Grand potential of free fermions on a three-dimensional net with coordination 4, 5 and 6 at T = 1

The infinite net has sites A, B, C and D in each cell (r₁,r₂,r₃). The bonds are A–B, A–B(−1,0,0), A–B(0,0,−1), A–C, A–C(0,0,−1), B–D, B–D(−1,0,0), B–D(0,0,−1), C–D(0,−1,0), C–D(−1,−1,0) and their translates, where a bare letter means cell 0. Spinless fermions hop with the one-particle matrix h, whose elements are −1 on every bond, with site energies −1 on A, C, D and 1 on B measured from the chemical potential. With Boltzmann's constant 1, bound W = −1/4 − T ln 2 − Ω, where Ω is the grand potential per site.

Bounds are rounded outwards (lower ones down, upper ones up), and the gaps between them come from the printed numbers. The factor by which the site weights grow is rounded up to a multiple of 1/2.

Over h's eigenvalues ε, Ω = ⟨ε⟩/2 − T⟨ln 2cosh(ε/2T)⟩. So W is the mean of g(x) = ln cosh((1/2)√x) over the spectrum of x = h². As a sum of T ln(1 + x/ν²) over Matsubara frequencies ν, g has derivatives of alternating sign. The absolute entries of h map the site weights (4, 5, 3, 4) to (25, 29, 19, 25), at most 13/2 times as much, so x ≤ 169/4.

Summing the squares in a row of hᵏ gives the diagonal of h²ᵏ.
At A and D, h²: 6×1² = 6; h⁴: 6² + 7×2² + 11×1² = 75; h⁶: 2×14² + 13² + 2×12² + 10² + 2×5² + 4×4² + 11×3² + 15×2² + 18×1² = 1240; h⁸: 75² + 5×40² + 2×32² + 2×26² + 2×25² + 3×24² + 4×22² + 2×9² + 5×8² + 6×7² + 11×6² + 10×5² + 7×4² + 16×3² + 25×2² + 10×1² = 23727.
At B, h²: 7×1² = 7; h⁴: 7² + 8×2² + 8×1² = 89; h⁶: 4×14² + 2×13² + 7² + 4×5² + 2×4² + 6×3² + 20×2² + 18×1² = 1455; h⁸: 89² + 4×44² + 2×42² + 2×35² + 2×23² + 2×22² + 2×21² + 2×20² + 2×10² + 4×9² + 2×8² + 4×7² + 8×6² + 12×5² + 8×4² + 16×3² + 24×2² + 10×1² = 27165.
At C, h²: 5×1² = 5; h⁴: 5² + 6×2² + 12×1² = 61; h⁶: 13² + 4×12² + 2×4² + 12×3² + 14×2² + 20×1² = 961; h⁸: 61² + 2×35² + 4×32² + 2×23² + 6×22² + 2×21² + 2×20² + 10×8² + 4×7² + 14×6² + 8×5² + 6×4² + 16×3² + 22×2² + 14×1² = 17793.

For k = 0, 1, …, the moments mₖ = ⟨xᵏ⟩ begin 1, 6, 75, 1224, 23103, 479106, 10615617, 247008376. The means of (169/4 − x)xᵏ begin 145/4, 357/2, 7779/4, 28611, 1987983/4, 19253223/2.

A Gauss, Radau or Lobatto rule replaces the spectrum by a few weighted nodes with the same moments up to order K, fixing none, one or both ends of x's range as nodes. The others are the roots of a polynomial that is orthogonal under the weight which vanishes at those ends. The rule integrates a Hermite interpolant of g, whose remainder has one sign, so rules with a node at 0 give lower bounds and the others upper bounds.
K = 1: Lobatto gives (145/169) g(0) + (24/169) g(169/4), so W ≥ 0.363.
   Gauss gives g(6), so W ≤ 0.615.
K = 2: Radau gives (13/25) g(0) + (12/25) g(25/2), so W ≥ 0.529.
   Radau gives 0.9712 g(714/145) + 0.02882 g(169/4) ≈ 0.505 + 0.074, so W ≤ 0.579.
K = 3: Lobatto gives 0.4702 g(0) + 0.5225 g(2593/238) + 0.007269 g(169/4) ≈ 0 + 0.5191 + 0.0186, so W ≥ 0.537.
   Gauss, from the roots of 13x² − 258x + 573, gives 0.7660 g(2.548) + 0.2340 g(17.30) ≈ 0.222 + 0.328, so W ≤ 0.550.
K = 4: Radau, from the roots of 191x² − 5202x + 26061, gives 0.3520 g(0) + 0.5257 g(6.618) + 0.12227 g(20.618) ≈ 0 + 0.3505 + 0.1941, so W ≥ 0.5446.
   Radau, from the roots of 206053x² − 3680058x + 7066725, gives 0.72126 g(2.1884) + 0.27673 g(15.671) + 0.002007 g(169/4) ≈ 0.1816 + 0.3612 + 0.0051, so W ≤ 0.5479.
K = 5: Lobatto, from the roots of x² − 24.960171x + 111.65430, gives 0.32578 g(0) + 0.51997 g(5.8394) + 0.1536375 g(19.12074) + 0.00061586 g(169/4) ≈ 0 + 0.312279 + 0.231340 + 0.001576, so W ≥ 0.54519.
   Gauss, from the roots of 1529x³ − 53842x² + 450723x − 537684, gives 0.59303 g(1.426) + 0.341627 g(10.6646) + 0.065346 g(23.123) ≈ 0.09997 + 0.33382 + 0.11235, so W ≤ 0.54614.

Gaps are relative to the last row's midpoint, W ≈ 0.546, and some odd K are skipped.
K | W ≥ | W ≤ | gap/W
6 | 0.54571 | 0.54599 | 0.051%
7 | 0.545764 | 0.545847 | 0.015%
8 | 0.545807 | 0.545833 | 0.0048%
10 | 0.5458151 | 0.5458175 | 0.00044%
12 | 0.54581585 | 0.54581609 | 4.4×10⁻⁵%
These rules and 14 exact moments took 0.6 s. The high-temperature series begins 3/4 − 25/64 + 17/40 − 43639/71680 ≈ 0.1756, with growing terms from the second on. Over a range of T, K = 8 gives:
T | W ≥ | W ≤
4 | 0.181777 | 0.181778
2 | 0.336069 | 0.336071
1 | 0.545807 | 0.545833
1/2 | 0.7425 | 0.7444
1/4 | 0.872 | 0.886

Now reverse the hopping's sign on the C–D(−1,−1,0) bonds.
At A, h²: 6×1² = 6; h⁴: 6² + 7×2² + 11×1² = 75; h⁶: 2×14² + 13² + 2×12² + 10² + 2×5² + 3×4² + 6×3² + 12×2² + 23×1² = 1172.
At B, h²: 7×1² = 7; h⁴: 7² + 7×2² + 8×1² = 85; h⁶: 2×14² + 2×13² + 2×12² + 7² + 2×5² + 2×4² + 4×3² + 17×2² + 22×1² = 1275.
At C, h²: 5×1² = 5; h⁴: 5² + 5×2² + 12×1² = 57; h⁶: 13² + 2×12² + 2×10² + 4² + 6×3² + 9×2² + 26×1² = 789.
At D, h²: 6×1² = 6; h⁴: 6² + 5×2² + 11×1² = 67; h⁶: 13² + 2×12² + 3×10² + 2×4² + 8×3² + 14×2² + 23×1² = 940.
The moments become 1, 6, 71, 1044, 17055, 296946, …, first differing at m₂. With the same K for both models, it takes K = 4 to prove that this lowers Ω, by W ≥ 0.5491 against the old bound, W ≤ 0.5479.